A wire network of six cells at flux 2/5 per square

1 1 1 ·
2 2 2 ·
3 4 4 5
3 6 4 ·

Equal digits mark the unit squares of one cell, and thin wires follow the cells' outlines. With f = 2/5 flux quanta per square, bound the lowest eigenvalue λ of (−i d/ds − a)², where a is the vector potential along a wire and junctions are Kirchhoff. In a superconductor, λ sets the Little–Parks shift of Tc.

Bounds are rounded outwards (lower ones down, upper ones up). Percentages come from the printed bounds.

From the picture's lower left corner, the junctions are at A(0, 3), B(3, 3), C(0, 2), D(1, 2), E(3, 2), F(1, 1), G(3, 1), H(1, 0), I(2, 0). A ring of length P whose flux is δ from an integer costs at least (2πδ/P)². Share out each wire's kinetic energy among rings:

cells enclosed | wires | P | flux | level | share | share×level ≥
1 | AB AB′ | 8 | 6/5 | π²/400 | 1/2 | 0.0123
3 | CD CH DF FH | 6 | 4/5 | π²/225 | 1/2 | 0.0219
5 | EG EG′ | 4 | 2/5 | π²/25 | 1/2 | 0.1973
6 | FH FI HI | 4 | 2/5 | π²/25 | 1/2 | 0.1973
1, 2 | AB′ AC BE CD DE | 10 | 12/5 | 4π²/625 | 1/2 | 0.0315
4, 5 | DE DF EG′ FI GI | 10 | 8/5 | 4π²/625 | 1/2 | 0.0315
2, 3, 4, 6 | AB AC BE CH EG GI HI | 12 | 18/5 | π²/225 | 1/2 | 0.0219

No wire's shares may exceed 1 in all, and each wire collects share×level from every ring through it. The phase θ is for later.

wire | cells beside it | ℓ | θ = 2πf∫x dy | share used | cost per probability
AB | 1, 2 | 3 | 0 | 1 | 0.0123 + 0.0219 = 0.0342
AB′ | 1 | 5 | −12π/5 | 1 | 0.0123 + 0.0315 = 0.0438
AC | 2 | 1 | 0 | 1 | 0.0315 + 0.0219 = 0.0534
BE | 2 | 1 | −12π/5 | 1 | 0.0315 + 0.0219 = 0.0534
CD | 2, 3 | 1 | 0 | 1 | 0.0219 + 0.0315 = 0.0534
CH | 3 | 3 | 0 | 1 | 0.0219 + 0.0219 = 0.0438
DE | 2, 4 | 2 | 0 | 1 | 0.0315 + 0.0315 = 0.0630
DF | 3, 4 | 1 | −4π/5 | 1 | 0.0219 + 0.0315 = 0.0534
EG | 4, 5 | 1 | −12π/5 | 1 | 0.1973 + 0.0219 = 0.2192
EG′ | 5 | 3 | −16π/5 | 1 | 0.1973 + 0.0315 = 0.2288
FH | 3, 6 | 1 | −4π/5 | 1 | 0.0219 + 0.1973 = 0.2192
FI | 4, 6 | 2 | −8π/5 | 1 | 0.1973 + 0.0315 = 0.2288
GI | 4 | 2 | −12π/5 | 1 | 0.0315 + 0.0219 = 0.0534
HI | 6 | 1 | 0 | 1 | 0.1973 + 0.0219 = 0.2192

The cheapest wire bounds the whole, so λ ≥ 0.0342, set by AB. From above, London's trial state has constant modulus. If its phase winds (1, 1, 1, 2, 0, 0) times around the cells, its loop currents 2πj obey Kirchhoff's equations, with lengths as resistances and winding − flux as the source:

8j₁ − 3j₂ = 1 − 6/5
−3j₁ + 8j₂ − j₃ − 2j₄ = 1 − 6/5
−j₂ + 6j₃ − j₄ − j₆ = 1 − 4/5
−2j₂ − j₃ + 8j₄ − j₅ − 2j₆ = 2 − 6/5
−j₄ + 4j₅ = −2/5
−j₃ − 2j₄ + 4j₆ = −2/5

Thus j ≈ (−0.02949, −0.01196, 0.03578, 0.07848, −0.08038, −0.05181), and Σj×(right side) ≈ 0.13111. Times 4π², over the total length 27, this gives λ ≤ 0.1918. The windings (1, 1, 1, 1, 0, 0) give the next-lowest value, 0.2235.

Solving on each wire gives an exact count. The levels below k² number Σ⌊kℓ/π⌋ plus the negative pivots of the Hermitian matrix with diagonal Σ cot kℓ and off-diagonals −Σexp(iθ)/sin kℓ.

Here every kℓ is below π, so only the pivots count.

k | pivots, A to I | count
0.312 | 3.85, 2.99, 3.38, 4.45, 2.99, 4.45, 3.03, 0.875, 0.106 | 0
0.3121 | 3.85, 2.99, 3.38, 4.45, 2.98, 4.44, 3.02, 0.850, −0.011 | 1

The count gives 0.097344 ≤ λ ≤ 0.097407. The rings reach 35% of that upper bound, and London's exceeds it by 97%.

The three methods at this and other fields:

flux f | rings' bound, best shares | λ | London's bound | windings
1/20 | 0.0217 | 0.0417 to 0.0418 | 0.0428 | (0, 0, 0, 0, 0, 0)
1/10 | 0.0428 | 0.0907 to 0.0908 | 0.119 | (0, 1, 0, 0, 0, 0)
1/5 | 0.0616 | 0.128 to 0.129 | 0.156 | (0, 1, 0, 1, 0, 0)
3/10 | 0.0228 | 0.0699 to 0.0700 | 0.103 | (1, 1, 1, 1, 0, 0)
2/5 | 0.0359 | 0.097344 to 0.097407 | 0.192 | (1, 1, 1, 2, 0, 0)
1/2 | 0.0893 | 0.142 to 0.143 | 0.257 | (2, 1, 1, 2, 0, 0)